A one-dimensional atom ABCD with contact forces

The real line holds one particle A of mass 2 and charge −1, one particle B of mass 1 and charge 1, one particle C of mass 4 and charge 1 and a fixed centre D of charge −1. H = Σpᵢ²/2mᵢ + Σgᵢⱼδ(xᵢ − xⱼ) over six pairs (ħ = 1), with the charges' products g(AB) = −1, g(AC) = −1, g(AD) = 1, g(BC) = 1, g(BD) = −1 and g(CD) = −1. Is ABCD stable, and where is the bottom E of its spectrum?

Decimal bounds are rounded outwards (lower ones down, upper ones up). Percentages come from the printed bounds.

A pair of reduced mass μ has the cusp exp(−κ|x|), with κ = −μg: κ(AB) = 1 × 2/3 = 2/3, κ(AC) = 1 × 4/3 = 4/3, κ(AD) = −1 × 2 = −2, κ(BC) = −1 × 4/5 = −4/5, κ(BD) = 1 × 1 = 1 and κ(CD) = 1 × 4 = 4. So AB is bound at −½ × 2/3 × 1 = −1/3, AC is bound at −½ × 4/3 × 1 = −2/3, BD is bound at −½ × 1 × 1 = −1/2 and CD is bound at −½ × 4 × 1 = −2.

Share each particle's kinetic energy equally among its attractive pairs (two for A, two for B, two for C), which then have reduced masses μ(AB) = 4/3, μ(AC) = 8/3, μ(BD) = 2 and μ(CD) = 8. Dropping the AD and BC repulsion leaves E ≥ −Σμg²/2 = −7.

Barta: E is at least the least Hψ/ψ of any positive ψ. The product ψ of the six cusps cancels every δ, and decays in each gap at the rate a = Σκ of the pairs spanning it. With vᵢ = −∂ᵢ ln ψ/mᵢ, the twelve orderings up to reflection have
ordering | a | v | Hψ/ψ = −Σ½mv²
ABCD | 0, −7/15, 3 | 0, 7/15, −13/15, 0 | −29/18
ABDC | 0, −7/15, 68/15 | 0, 7/15, 0, 17/15 | −241/90
ACBD | 0, 28/15, 3 | 0, −7/15, −17/15, 0 | −97/90
ACDB | 0, 28/15, 13/15 | 0, −7/15, 0, 13/15 | −73/90
ADBC | 0, 7, 68/15 | 0, 0, 37/15, 17/15 | −101/18
ADCB | 0, 7, 13/15 | 0, 0, 23/15, 13/15 | −457/90
BACD | 13/15, −7/15, 3 | −13/15, 2/3, −13/15, 0 | −209/90
BADC | 13/15, −7/15, 68/15 | −13/15, 2/3, 0, 17/15 | −61/18
BCAD | 13/15, 7, 3 | −13/15, −23/15, 2, 0 | −817/90
BDAC | 13/15, 28/15, 68/15 | −13/15, 0, −4/3, 17/15 | −85/18
CABD | 68/15, 28/15, 3 | −17/15, 4/3, −17/15, 0 | −449/90
CBAD | 68/15, 7, 3 | −17/15, −37/15, 2, 0 | −173/18
The least value, in CBAD, proves E ≥ −173/18 ≥ −9.6112. The rate between AB and CD is −7/15, so ψ is not normalizable and is no trial state.

The v need not be a gradient. Squaring ∂ᵢ + mᵢvᵢ proves E ≥ −max Σ½mv² whenever the separation speeds of two neighbours, before and after their exchange, add up to at least −2g: 2 for AB, 2 for AC, −2 for AD, −2 for BC, 2 for BD and 2 for CD. The centre D keeps v = 0. The optimum rounds to this, with v reversed and negated in mirror images.
ordering | v | Σ½mv²
ABCD | −1, 0.63, −0.93, 0 | 2.92825
ABDC | −0.77, 0.09, 0, 1.07 | 2.88675
ACBD | −1.46, −0.44, −0.88, 0 | 2.906
ACDB | −0.94, −0.84, 0, 1.12 | 2.922
ADBC | 0, 0, 2.09, 0.61 | 2.92825
ADCB | 0, 0, 1.16, 0.64 | 2.896
BACD | −1.18, −0.81, −0.89, 0 | 2.9365
BADC | −0.76, 0.38, 0, 1.11 | 2.8974
BCAD | −0.15, −0.66, 1.42, 0 | 2.89885
BDAC | −1.01, 0, −1.27, 0.63 | 2.91675
CABD | −1.09, −0.11, −0.99, 0 | 2.87835
CBAD | −0.19, −1.68, 1.2, 0 | 2.9234
In BADC, for instance, BA has 1.14 + 0.86 = 2 with ABDC, AD has −0.38 − 1.27 = −1.65 with BDAC and DC has 1.11 + 0.89 = 2 with BACD. Hence E ≥ −2.9365.

For an upper bound, let the rate in a gap depend freely on the two groups that it separates: a = 0.96 for A–BCD, 0.87 for B–ACD, 4.2 for C–ABD, 4.3 for D–ABC, 0.52 for AB–CD, 3.4 for AC–BD and 6.1 for AD–BC.
ordering | probability | v | Σ½mv² | contacts Σga
ABCD | 0.1668 | −0.48, 0.44, −0.945, 0 | 2.113 | −0.96 + 0.52 − 4.3 = −4.74
ABDC | 0.1708 | −0.48, 0.44, 0, 1.05 | 2.532 | −0.96 − 0.52 − 4.2 = −5.68
ACBD | 0.0255 | −0.48, −0.61, −0.9, 0 | 1.380 | −0.96 + 3.4 − 4.3 = −1.86
ACDB | 0.1261 | −0.48, −0.61, 0, 0.87 | 1.353 | −0.96 − 3.4 − 0.87 = −5.23
ADBC | 0.0146 | −0.48, 0, 1.9, 1.05 | 4.240 | 0.96 − 6.1 + 4.2 = −0.94
ADCB | 0.0703 | −0.48, 0, 1.3075, 0.87 | 4.028 | 0.96 − 6.1 + 0.87 = −4.27
BACD | 0.1840 | −0.87, 0.175, −0.945, 0 | 2.195 | −0.87 − 0.52 − 4.3 = −5.69
BADC | 0.1884 | −0.87, 0.175, 0, 1.05 | 2.614 | −0.87 + 0.52 − 4.2 = −4.55
BCAD | 0.0157 | −0.87, −1.3075, 0.9, 0 | 4.608 | 0.87 − 6.1 + 4.3 = −0.93
BDAC | 0.0288 | −0.87, 0, −0.4, 1.05 | 2.743 | −0.87 + 3.4 − 4.2 = −1.67
CABD | 0.0058 | −1.05, 0.4, −0.9, 0 | 2.770 | −4.2 − 3.4 − 4.3 = −11.9
CBAD | 0.0032 | −1.05, −1.9, 0.9, 0 | 4.820 | 4.2 − 6.1 + 4.3 = 2.4
The unrounded entries give E ≤ −2.3947, and sums of 3, 8 and 24 such functions give −2.4224, −2.4517 and −2.4710 (1.1 s).

Against E ≤ −2.4710, relative gaps are 183% for shared kinetic energy, 289% for Barta and 18% for the unrounded v, whose bound is −2.9097 (20 ms). Dropping the AD repulsion lowers that to −3.414. Dropping the BC repulsion lowers that to −3.577.

The same bound on the fragments gives thresholds of at least −2.4830 for B + ACD, −7/3 for AB + CD, at least −2.0292 for A + BCD, −7/6 for AC + BD, at least −0.9763 for C + ABD, at least −0.8743 for D + ABC and 0 for AD + BC. The upper bound is not below the value for B + ACD, so stability is left open.